The double occupancy of C3 in phenylborane from density matrices under an energy cap

Phenylborane, C₆H₇B, is the planar ring C(BH₂)–CH–CH–CH–CH–CH, numbered 1 to 6 in that order, with B7 on C1. The ring atoms lie on a circle in the yz plane, with z pointing from its centre to C1 and numbers increasing from +z towards +y, and outside bonds are radial (120° angles within substituents). Its bonds, and their symmetric copies, are C1–C2 = 1.41, C2–C3 = 1.40, C3–C4 = 1.40, C1–B7 = 1.54, B–H = 1.19 and C–H = 1.09 Å. Ĥ is the Coulomb Hamiltonian of 6 π electrons (42 more are frozen) in 7 orbitals: π₁² π₂² π₃² of Hartree–Fock (RHF) in cc-pVDZ, and the 4 virtual π combinations closest to the STO-3G space. Its rounded integrals define a finite-basis problem, not the continuum one. Energies are in mEh, with totals counted from E(RHF) = −255.979 Eh. The Fock levels are π₁ −502, π₂ −344 (34% on C1), π₃ −338 (26% each on C3 and C5), π₄ 153 (48% on B7), π₅ 237 (26% each on C2 and C6), π₆ 311 (39% on B7) and π₇ 476 (24% on C1). Percentages are uncertified weights of orbitals on atoms and, below, of vectors in excitations i → a of the RHF determinant (only the largest are listed).

ψ is the lowest of 260 ¹A₁ states (in C₂v), and A is the double occupancy of C3, n↑n↓ in its atomic π orbital, averaged over its C₂v images. Operators are projected on these states. Atomic orbitals are the valence STO-3G functions, projected on the active orbitals and Löwdin-orthogonalized. Enclose ⟨A⟩ in ψ by semidefinite programs over the 365 elements of the one- and two-electron density matrices, given the electron number N, the spin S and an upper bound U on the energy. Bounds are rounded outwards. Widths are taken from the printed bounds; other table entries, intermediate steps and diagnostics use unrounded values.

On the ¹A₁ states, verified factorizations give A₋ = 0 ≤ A ≤ A₊ = 1. Every state has ⟨O†O⟩ ≥ 0 for O ~ aa (D), a†a† (Q) and a†a (G), and ⟨O†O + OO†⟩ ≥ 0 for aaa (T1) and a†aa (T2). For O ~ a†a that keep its spin and spatial symmetry, the eigenstate ψ also obeys 11 Brillouin equations ⟨[Ĥ, O]⟩ = 0 (B) and, being the lowest, stability, ⟨[O†, [Ĥ, O]]⟩ ≥ 0 (St). So ⟨A⟩ lies between the extremes of A over all density matrices that pass these tests and have ⟨Ĥ⟩ ≤ U; no gap is needed. With U = −64.91, from full CI, verified dual solutions give these intervals, whose widths are in units of 0.0718, the distance from RHF's 0.2600 to the uncertified true 0.1882:
conditions | largest block | seconds | energy ≥ | ⟨A⟩ | width
D and occupations ≤ 2 | 18 | 0.11 | −986 | [A₋, 0.95] | 13
DQ | 18 | 0.16 | −292 | [A₋, 0.42] | 5.8
DQG | 29 | 0.32 | −76 | [0.10, 0.27] | 2.4
DQG + B | 29 | 0.32 | −76 | [0.136, 0.222] | 1.2
DQG + T1 + T2 | 185 | 6.3 | −65.28 | [0.173, 0.203] | 0.42
DQG + T1 + T2 + B | 185 | 7.1 | −65.28 | [0.180, 0.196] | 0.22

B removes 49% of the DQG width. It cannot raise the energy bound, since the relaxed set is closed under orbital rotations. T1 and T2 take the distance from that bound to U from 11.09 to 0.37, for which a square-root law predicts a width of 0.17×√(0.37/11.09) ≈ 0.031; it is 0.03. Keeping occupations between 0 and 2, DQG + B gives [0.10, 0.24] without D, [0.128, 0.224] without Q and [A₋, 0.33] without G.

On states of this N and S, with the squares O†O sorted by O's spin, the DQG certificates read, with rounded multipliers, A − 0.10 ⪰ 0.00287(U − Ĥ) + squares, whose mean in ψ includes 39% from singlet D, 24% from triplet G and 22% from singlet G; and 0.27 − A ⪰ 0.00415(U − Ĥ) + squares, whose mean in ψ includes 46% from triplet G, 26% from singlet G and 16% from singlet D. DQG's extreme one-electron density matrices (uncertified) differ most in:
element | at the minimum | in ψ | at the maximum
π₃–π₅ | 0.132 | 0.012 | −0.123
π₂–π₆ | 0.051 | 0.007 | −0.049
π₁–π₆ | 0.049 | 0.001 | −0.045
π₁–π₇ | 0.045 | 0.003 | −0.038
The minimum has |⟨[Ĥ, O]⟩| = 130 for the rotation of π₃ into π₅, and a violated doublet T2 condition, led by a†(π₅) a(π₅) a(π₃). The maximum has |⟨[Ĥ, O]⟩| = 130 for the rotation of π₃ into π₅, and a violated doublet T2 condition, led by a†(π₅) a(π₇) a(π₃).

Looser caps give these intervals, beside the extremes over genuine states under the same cap:
cap U | all ¹A₁ states (uncertified) | DQG | DQG + B | DQG + B + St
none | – | [A₋, A₊] | [A₋, 0.88] | [A₋, 0.62]
0 (RHF) | [0.04, 0.41] | [0.02, 0.43] | [0.07, 0.31] | [0.07, 0.31]
−61.1 (CISD) | [0.144, 0.237] | [0.09, 0.28] | [0.129, 0.229] | [0.129, 0.229]
−64.91 (full CI) | [0.1859, 0.1906] | [0.10, 0.27] | [0.136, 0.222] | [0.136, 0.222]

Under the RHF cap, DQG + B gives a narrower interval than perfect knowledge of which density matrices belong to states would. With no cap, B and St leave 62% of DQG's interval, and B alone 88%. The RHF value, 0.25999, is first excluded by DQG + B, and DQG + T1 + T2 + B proves that correlation in this space lowers ⟨A⟩ by 0.063 to 0.080.